Inner projections for two electrons on a 3-sphere, with screened Coulomb repulsion

Two electrons on the surface of a 3-sphere in ℝ⁴ have H = −½(∇₁² + ∇₂²) + V, with V = 20/(r + r³) along the chord r, for unit radius. E is the second level of symmetry ³Pᵉ, whose states are functions of r times x₁y₂ − x₂y₁.

Bounds are rounded outwards (lower ones down, upper ones up). Gaps come from the printed numbers.

Write the state as f(r) times the free state with orbital momenta 1 and 1. On f, H = 3 + K + V, and means ⟨…⟩ have the weight r⁴(4 − r²)^(3/2) on [0, 2]. Here Krᵏ = ¼k(k + 8) rᵏ − k(k + 3) rᵏ⁻², so Kr = −4/r + (9/4)r and Kr² = −10 + 5r². Its levels are 0, 5, 12, 21, … ⟨Krᵏ⟩ = 0 and ⟨r⟩ = μ = (4096/945)/π ≈ 1.379680 give ⟨r⁻¹⟩ = (9/16)μ, ⟨r²⟩ = 2, ⟨r³⟩ = (24/11)μ, ⟨r⁴⟩ = 14/3, ⟨r⁵⟩ = (768/143)μ, ⟨r⁶⟩ = 12 and ⟨r⁷⟩ = (2048/143)μ.

Schwarz's inequality gives V ≥ |g⟩⟨g|/⟨g²/V⟩ for any g. Choosing g = (K − ε)f makes this weaker repulsion solvable: it lifts as many of K's levels above ε as the quadratic form G = ⟨fg⟩ + ⟨g²/V⟩ has negative directions. Try f = 1 − (1/2)r², with Kf = 5 − (5/2)r² and 1/V = (r + r³)/20:
⟨f²⟩ = ⟨1 − r² + (1/4)r⁴⟩ = 1 − 2 + 7/6 = 1/6
⟨(r + r³)f²⟩ = ⟨r − (3/4)r⁵ + (1/4)r⁷⟩ = μ − (576/143)μ + (512/143)μ = (79/143)μ.
So G ≈ 0.038110(ε − 5)² − 0.16667(ε − 5), negative from 5.000 to 9.373. Hence E − 3 ≥ 9.373.

At ε = 11.55, one of two levels must be lifted:
f = 1 + 0.403r − 0.685r²
g = −1.612/r − 4.7 − 3.7479r + 4.48675r²
⟨fg⟩ ≈ ⟨−1.612/r − 5.349636 − 4.53778r + 6.195846r² + 4.375472r³ − 3.073424r⁴⟩ ≈ −1.64121
⟨g²/V⟩ ≈ ⟨0.1299272/r + 0.75764 + 1.838589r + 1.795889r² + 0.3022267r³ − 0.6433401r⁴ − 0.3998885r⁵ − 1.681589r⁶ + 1.006546r⁷⟩ ≈ 1.64096.
G ≈ −0.00025 < 0, so E − 3 ≥ 11.55. Bazley's projection on 2, 3, 4, 8 and 16 of K's eigenfunctions gives 11.546, 11.6725, 11.67547, 11.676370 and 11.6763859.

Building f from the first n of 1, r, r², …, with Rayleigh–Ritz in the same, encloses E − 3. Gaps are relative to V's shift of this level, about 6.68.
n | lower | upper | gap | time
3 | 11.55 | 12.29 | 11% | 20 ms
4 | 11.652 | 11.691 | 0.58% | 20 ms
6 | 11.6763878 | 11.6763890 | 1.8×10⁻⁵% | 30 ms
8 | 11.67638859 | 11.67638876 | 2.5×10⁻⁶% | 40 ms
12 | 11.67638873471 | 11.67638873474 | 4.5×10⁻¹⁰% | 70 ms
So 14.67638873471 ≤ E ≤ 14.67638873474.